Weighted clusters for a compass-type model on the ruby lattice, K = (1, 0.6)

Spins 1/2 with Pauli matrices σ = (X, Y, Z) sit on the infinite ruby lattice (3.4.6.4). Its 2D cell has six sites (A1 to A6), and A4(0,1) is A4 shifted by (0,1) cells. Each cell's twelve bonds form two symmetry classes:
class 1, K₁ = 1: x-bonds A1–A2, A1–A6, A2–A6, A3–A4, A3–A5, A4–A5 (making triangles)
class 2, K₂ = 0.6: y-bonds A1–A3, A1–A4(0,1), A2–A4(1,0), A2–A5, A3–A6(−1,0), A5–A6(0,−1) (making hexagons)
H = Σ K σᵞᵢσᵞⱼ counts each bond once. Here γ is the bond's own axis. Bound the ground-state energy per site, e.

Bounds are rounded outwards (lower ones down, upper ones up). Gaps and percentages come from the printed numbers.

Let k₁, k₂ be the means of ⟨σᵞσᵞ⟩ over each class. Then e = k₁ + 0.6 k₂. A site's half of its bonds splits by axis into anticommuting sums, with norms (1, 0.6) at A1. Their squares add, so e ≥ −√(1² + 0.6²) ≥ −1.1662.

Any state bounds e from above. These repeat a unit along the given cell vectors, perhaps with commuting or disjoint gates on top, so that interval arithmetic can evaluate them on the infinite lattice.
optimized unit | repeated by | e ≤
six unentangled spins | (1,0) (0,1) | −0.6 + 10⁻⁶
six spins with 12 commuting gates exp(−iθSᶻSᶻ), one a bond, in local axes | (1,0) (0,1) | −0.7420
one 15-site and one 9-site cluster | (2,0) (0,2) | −0.7426
one 15-site and one 9-site cluster joined by six 4-site gates | (2,−4) (1,0) | −0.7428

For Anderson's cluster bound, spread one cell's total couplings, 6 for k₁ and 3.6 for k₂, over the matching terms in a cluster, to make an operator W. Averaged over its symmetry copies, ⟨W⟩ = 6e in the ground state, so e ≥ λ/6 for its lowest eigenvalue λ. The weights can be tuned, and other terms added with weights that cancel over equivalent places, since neither changes that average. These are five of 38 clusters tried with tuned weights, each the best trade-off of bound and simplicity in its size range, except IV, picked as a weaker contrast:
I, a square with two of its six neighbours: A1, A2, A5, A3, A4, A4(0,1)
II, a square with four of its six neighbours: A1, A2, A5, A3, A4, A6, A6(0,−1), A4(0,1)
III, A1 with its four neighbours and six further sites: A1, A2, A6, A3, A4(0,1), A5, A5(0,1), A4, A3(0,1), A3(1,0), A4(1,0)
IV, a class-1 bond with four of its five neighbours and five further sites: A1, A2, A3, A5, A4, A4(1,0), A4(0,1), A3(1,0), A5(0,1), A3(0,1), A5(1,0)
V, a class-1 triangle with its six neighbours and three further sites: A1, A2, A6, A3, A5, A3(1,0), A4(1,0), A4(0,1), A5(0,1), A4, A3(0,1), A5(1,0)

The table has certified lower bounds on e, with the number of free weights in brackets. The gap is from a row's best bound to the best trial state's energy, relative to that energy's magnitude, 0.7428.
cluster | sites | bonds by class | equal weights | tuned weights | added pair terms | added four-site terms | gap | seconds
I | 6 | 4+3 | −0.8231 | −0.7931 (5) | −0.7931 (24) | −0.7777 (75) | 4.7% | 0.3
II | 8 | 6+4 | −0.7921 | −0.7618 (3) | −0.7618 (21) | not run | 2.6% | 0.3
III | 11 | 10+6 | −0.7835 | −0.7490 (7) | −0.7482 (57) | not run | 0.73% | 6
IV | 11 | 10+4 | −0.8585 | −0.7869 (6) | −0.7869 (57) | not run | 5.9% | 4
V | 12 | 12+6 | −0.7657 | −0.7476 (2) | −0.7476 (9) | not run | 0.65% | 2
On V, tuned weights close 79% of the gap from −0.7657 and added pair terms none. The 8 sites of II beat the 11 of IV by 0.0251.

Number the sites of V from 1 to 12. Each row's terms share its weight evenly.
for | terms | equal weight | mean in a ground state of that W | tuned weight
k₁ | 1–2, 1–3, 2–3 | 1.5 | −0.177 | 3.1
k₁ | 4–5, 6–7, 8–9 | 1.5 | −0.129 | 1.2
k₁ | 4–10, 5–10, 6–12, 7–12, 8–11, 9–11 | 3 | −0.355 | 1.7
k₂ | 1–4, 1–8, 2–5, 2–7, 3–6, 3–9 | 3.6 | −0.853 | 3.6
Equal weights let k₁ be −0.355 on 4–10 but −0.129 on the equivalent 4–5. Tuning gives these two terms the weights 0.28 and 0.40, and both means become −0.245 in a mixture of the tuned W's lowest states. With these rounded weights, interval Cholesky factorization proves W ≥ −4.4859, so e ≥ −0.7477. The table's −0.7476 comes from a separate certificate, with the weights tuned to seven decimals.

The best lower bound is the table's entry for V with tuned weights, whose certificate isn't printed. So −0.7476 ≤ e ≤ −0.7428, which is 0.1428 to 0.1476 below the unentangled state's −0.6. Diagonalizing 12 sites with periods (1,0) (1,−2) gives an uncertified −0.7437.
uncertified mean | optimum of cluster V | best trial state | difference × coefficient in e
k₁ | −0.2448 | −0.2359 | 0.0089
k₂ | −0.8380 | −0.8449 | −0.0041
The last column adds up to 0.0048, which is cluster V's gap.

Retuning cluster III, without added terms, at other values of K₂ gives these bounds, beside its uncertified means:
K₂ | e ≥ | k₁ | k₂
0 | −0.3334 | −0.33 | 0.03
0.2 | −0.4482 | −0.32 | −0.64
0.4 | −0.5891 | −0.29 | −0.76
0.8 | −0.9216 | −0.21 | −0.89
1 | −1.1022 | −0.18 | −0.92
1.4 | −1.4772 | −0.14 | −0.95
Used as a trial state at another K₂, the original ground state has energy e + (k₂)(K₂ − 0.6), which can't be below that row's bound. Since e ≤ −0.7428, K₂ = 0.8 gives k₂ ≥ (−0.9216 + 0.7428)/0.2 ≥ −0.894 and K₂ = 0.4 gives k₂ ≤ (−0.5891 + 0.7428)/(−0.2) ≤ −0.768.